Zero-point energy of HMgF with the exact kinetic energy

In HMgF, let ρ₁ and ρ₂ be the vectors from the central Mg to H and F, in units of 1.682 and 1.761 Å, and θ the angle between them. Put uᵢ = 1/|ρᵢ|, zᵢ = 1 − uᵢ and d = cos θ + 1. With the commonest isotopes and the centre of mass removed, in cm⁻¹,

H = −5.912∇₁² − 0.2861∇₂² − (0.4984∇₁ + 0.4761∇₂)² + V₁ + V₂ + (5.912u₁² + 0.2861u₂²)(1080d + 1420d²) + W,
V₁ = 114000z₁² + 10000z₁³ + 10000z₁⁶,
V₂ = 252000z₂² − 295000z₂³ + 9000000z₂⁶,
W = 8300z₁z₂.

The potential was fitted to B3LYP/def2-TZVPP gradients near equilibrium, except for the sixth powers, which were added to keep each Vᵢ above most of its quadratic term. The rounded numbers define H. Bound the lowest of its levels E₀ ≤ E₁ ≤ … with zero angular momentum. All claims are about this model, not about experiment.

Bounds, including any figure marked "at least", are rounded outwards (lower ones down, upper ones up), and the coefficients of inequalities in the safe direction. Gaps and percentages come from the printed bounds.

Three steps lead to a solvable operator below H. The term with the sum of gradients is the central Mg atom's kinetic energy, which is nonnegative and is dropped. By Sturm's theorem V₁ ≥ 109000z₁² and V₂ ≥ 207000z₂². And completing squares, 8300z₁z₂ ≥ −1660z₁² − 10400z₂².

At zero angular momentum ψ depends only on the lengths ρᵢ and on c = cos θ, and on ρ₁ρ₂ψ each −∇ᵢ² acts as −∂²/∂ρᵢ² + uᵢ²L², with L² = −∂_c(1 − c²)∂_c. What is left therefore separates, since both bonds see the same angular operator L² + 1080d + 1420d². Its lowest levels λ are at least 47.2 and 146.11, as found in Legendre polynomials with the potential among high degrees replaced by its minimum.

Each bond is then a Kratzer problem k(−∂²/∂ρ² + λu²) + Dz², with levels D(1 − g/n²) for g = D/k and n = v + ½ + √(g + λ + ¼), v = 0, 1, …. For Mg–H, k = 5.912 and D = 109000 − 1660 = 107340, so g ≈ 18156.3 and the lowest has n − √g ≈ 0.675958 and an energy of at least 1068.9. For Mg–F, k = 0.2861 and D = 207000 − 10400 = 196600, so g ≈ 687172 and the lowest has n − √g ≈ 0.528620 and an energy of at least 250.5. Adding the two bonds' energies at the same λ, for quanta (v₁, v₂, angular), gives E₀ ≥ 1319.4 from (0, 0, 0), E₁ ≥ 1791.96 from (0, 1, 0), E₂ ≥ 1919.82 from (0, 0, 1) and E₃ ≥ 2262.83 from (0, 2, 0) (100 ms).

That bound on E₀ is 182.2 under the best upper bound below, or 12% of E₀. In the best trial state below (uncertified), the central atom's kinetic energy accounts for 112.3 of it, the lowered stretching curves for 49.9 and the cross terms for 12.8; the other 7.2 is gained by relaxing the state.

Now take ρ₁^136.3 exp(−136ρ₁) ρ₂^701.9 exp(−701ρ₂) (1 − cos θ)^44 times a polynomial in ρ₁, ρ₂ and cos θ. All integrals are rational multiples of its norm (3.1 s). The Ritz energy ε is an upper bound, and with E₁ ≥ 1791.96 and the variance σ², Temple's lower bound is ε − σ²/(1791.96 − ε), provided that the denominator is positive.

degree | functions | ε | σ² | Temple's bound | gap/E₀
0 | 1 | 1505 | 7571 | 1478 | 1.8%
2 | 10 | 1501.69 | 276.9 | 1500.73 | 0.064%
4 | 35 | 1501.583 | 5.316 | 1501.563 | 0.0013%
6 | 84 | 1501.58120 | 0.04281 | 1501.58105 | 1.0×10⁻⁵%
8 | 165 | 1501.58120 | 0.0003331 | 1501.58119 | 6.7×10⁻⁷%

So 1501.58119 ≤ E₀ ≤ 1501.58120 for HMgF. The harmonic frequencies of this H are 1676.65, 712.04, 309.34 and 309.34, and half their sum, 1503.685, is too high by at least 2.1. The best state has ⟨z₁⟩ = 0.00926, ⟨z₂⟩ = 0.00261 and ⟨d⟩ = 0.022, uncertified.

Gaps and ratios use the printed bounds unless stated. Intermediate decimals and uncertified values are each rounded from full precision, but the half sum and the gain from relaxing use the printed ones. The final lower bound is the row of degree 8.